A wire network of four cells at flux 3/10 per square

1 · · ·
1 2 3 ·
4 4 4 4

Equal digits mark the unit squares of one cell, and thin wires follow the cells' outlines. With f = 3/10 flux quanta per square, bound the lowest eigenvalue λ of (−i d/ds − a)², where a is the vector potential along a wire and junctions are Kirchhoff. In a superconductor, λ sets the Little–Parks shift of Tc.

Bounds are rounded outwards (lower ones down, upper ones up). Percentages come from the printed bounds.

From the picture's lower left corner, the junctions are at A(1, 2), B(2, 2), C(0, 1), D(1, 1), E(2, 1), F(3, 1). A ring of length P whose flux is δ from an integer costs at least (2πδ/P)². Share out each wire's kinetic energy among rings:

cells enclosed | wires | P | flux | level | share | share×level ≥
1 | AC AD CD | 6 | 3/5 | 4π²/225 | 1/3 | 0.0584
2 | AB AD BE DE | 4 | 3/10 | 9π²/400 | 1/6 | 0.0370
3 | BE BF EF | 4 | 3/10 | 9π²/400 | 1/6 | 0.0370
2, 4 | AB AD BE CD CF EF | 12 | 3/2 | π²/144 | 1/3 | 0.0228
3, 4 | BE BF CD CF DE | 12 | 3/2 | π²/144 | 1/3 | 0.0228
1, 2, 3, 4 | AB AC BF CF | 14 | 12/5 | 4π²/1225 | 1/3 | 0.0107

No wire's shares may exceed 1 in all, and each wire collects share×level from every ring through it. The phase θ is for later.

wire | cells beside it | ℓ | θ = 2πf∫x dy | share used | cost per probability
AB | 2 | 1 | 0 | 5/6 | 0.0370 + 0.0228 + 0.0107 = 0.0705
AC | 1 | 4 | 3π/5 | 2/3 | 0.0584 + 0.0107 = 0.0691
AD | 1, 2 | 1 | −3π/5 | 5/6 | 0.0584 + 0.0370 + 0.0228 = 0.1182
BE | 2, 3 | 1 | −6π/5 | 1 | 0.0370 + 0.0370 + 0.0228 + 0.0228 = 0.1196
BF | 3 | 2 | −9π/5 | 5/6 | 0.0370 + 0.0228 + 0.0107 = 0.0705
CD | 1, 4 | 1 | 0 | 1 | 0.0584 + 0.0228 + 0.0228 = 0.1040
CF | 4 | 7 | 12π/5 | 1 | 0.0228 + 0.0228 + 0.0107 = 0.0563
DE | 2, 4 | 1 | 0 | 1/2 | 0.0370 + 0.0228 = 0.0598
EF | 3, 4 | 1 | 0 | 1/2 | 0.0370 + 0.0228 = 0.0598

The cheapest wire bounds the whole, so λ ≥ 0.0563, set by CF. From above, London's trial state has constant modulus. If its phase winds (1, 0, 0, 1) times around the cells, its loop currents 2πj obey Kirchhoff's equations, with lengths as resistances and winding − flux as the source:

6j₁ − j₂ − j₄ = 1 − 3/5
−j₁ + 4j₂ − j₃ − j₄ = −3/10
−j₂ + 4j₃ − j₄ = −3/10
−j₁ − j₂ − j₃ + 10j₄ = 1 − 6/5

Thus j ≈ (0.0438, −0.1005, −0.1093, −0.0366), and Σj×(right side) ≈ 0.08778. Times 4π², over the total length 19, this gives λ ≤ 0.1824. The windings (1, 0, 0, 2) give the next-lowest value, 0.2606.

Solving on each wire gives an exact count. The levels below k² number Σ⌊kℓ/π⌋ plus the negative pivots of the Hermitian matrix with diagonal Σ cot kℓ and off-diagonals −Σexp(iθ)/sin kℓ.

Here every kℓ is below π, so only the pivots count.

k | pivots, A to F | count
0.3189 | 6.36, 5.81, 2.34, 3.98, 4.59, 0.0027 | 0
0.319 | 6.36, 5.81, 2.33, 3.97, 4.58, −0.0051 | 1

The count gives 0.101697 ≤ λ ≤ 0.101761. The rings reach 55% of that upper bound, and London's exceeds it by 79%.

The three methods at this and other fields:

flux f | rings' bound, best shares | λ | London's bound | windings
1/20 | 0.0167 | 0.0237 to 0.0238 | 0.0241 | (0, 0, 0, 0)
1/10 | 0.0405 | 0.0795 to 0.0796 | 0.0865 | (0, 0, 0, 1)
1/5 | 0.0296 | 0.0838 to 0.0839 | 0.135 | (0, 0, 0, 1)
3/10 | 0.0583 | 0.101697 to 0.101761 | 0.183 | (1, 0, 0, 1)
2/5 | 0.0415 | 0.101 to 0.102 | 0.229 | (1, 0, 0, 2)
1/2 | 0.0440 | 0.0744 to 0.0745 | 0.212 | (1, 0, 1, 2)